Spectral gap of a quantum graph with ten vertices and ten wires

The wires are BE, EG, FG of length 1; CD, EF of length 2; BC, FH, GJ of length 3; AB, CI of length 4. The Hamiltonian is −d²/dx², with ψ continuous and outgoing slopes that add up to zero at each vertex, so λ₁ = 0. Bound the gap λ₂. Does deleting a wire raise it or lower it?

Bounds are rounded outwards (lower ones down, upper ones up). Percentages and ratios come from the printed bounds.

Cutting AB, BC, BE, CD, CI, FH or GJ disconnects the graph, so rearrangement compares it only with an interval of the same length 24 (Nicaise): λ₂ ≥ π²/576 ≥ 0.0171.

From above, take ψ linear on each wire, with A = −1, B = −1, C = 6, D = 7, E = −3, F = −4, G = −4, H = −5, I = 9, J = −5.

wire | ℓ | ∫ψ′² | ∫ψ | ∫ψ²
AB | 4 | 0 | −4 | 4
BC | 3 | 49/3 | 15/2 | 31
BE | 1 | 4 | −2 | 13/3
CD | 2 | 1/2 | 13 | 254/3
CI | 4 | 9/4 | 30 | 228
EF | 2 | 1/2 | −7 | 74/3
EG | 1 | 1 | −7/2 | 37/3
FG | 1 | 0 | −4 | 16
FH | 3 | 1/3 | −27/2 | 61
GJ | 3 | 1/3 | −27/2 | 61
all | 24 | 101/4 | 3 | 527

With its mean removed, λ₂ ≤ (101/4)/(527 − 3²/24) = 202/4213 ≤ 0.04795.

On all such functions, ∫ψ′² − 0.045∫ψ² has the diagonal (0.19, 1.463, 0.9483, 0.47, 2.44, 1.743, 2.258, 0.2883, 0.19, 0.2883) and the off-diagonals −1.0075 for ℓ = 1, −0.515 for ℓ = 2, −0.3558 for ℓ = 3 and −0.28 for ℓ = 4. Of its pivots 0.190, 1.05, 0.828, 0.150, 1.03, 1.49, −0.260, 0.707, 0.152, 0.044, one is negative, so these functions' gap exceeds 0.045. The rest of a general ψ vanishes at the vertices, adds its energy without a cross term, and costs at least π²/16. By Cauchy–Schwarz, 1/λ₂ ≤ 1/0.045 + 16/π², so λ₂ ≥ 0.04194. Dividing the wires into equal elements, the same two arguments give:

length | nodes | lower | upper | width/upper | time
1 | 24 | 0.04544 | 0.04566 | 0.48% | 1 ms
1/2 | 48 | 0.045473 | 0.045526 | 0.12% | 3 ms
1/4 | 96 | 0.045480 | 0.045494 | 0.031% | 6 ms
1/8 | 192 | 0.0454818 | 0.0454852 | 0.0075% | 30 ms

On a wire of length ℓ, a solution of energy k² is fixed by its end values, which allows an exact count. The number of levels below k² is Σ⌊kℓ/π⌋ plus the number of negative Gaussian pivots of the vertex matrix with diagonal Σ cot kℓ and off-diagonals −1/sin kℓ.

Here every kℓ is below π, so only the pivots count.

k | pivots, A to J | count
0.21326 | 0.873, 4.82, 3.83, 0.677, 4.51, 6.87, −2.03, 2.47, 0.614, 0.00027 | 1
0.21327 | 0.873, 4.82, 3.83, 0.677, 4.51, 6.87, −2.04, 2.47, 0.614, −0.00017 | 2

The count alone gives 0.0454798 ≤ λ₂ ≤ 0.0454841, and its lower bound is 2.7 times the first one. The elements' best lower bound is sharper, so in all 0.0454818 ≤ λ₂ ≤ 0.0454841.

Deleting a wire removes both a connection and some length. The same count is repeated for each wire that lies on a loop.

deleted | trial ψ at its vertices | new λ₂ ≥ | new λ₂ ≤ | change of midpoint
EF | −3, −4 | 0.044498 | 0.044499 | −2.2%
EG | −3, −4 | 0.037816 | 0.037817 | −17%
FG | −4, −4 | 0.046321 | 0.046322 | +1.8%

Among these, the largest rise is 1.8%, for FG, and the largest fall is 17%, for EG.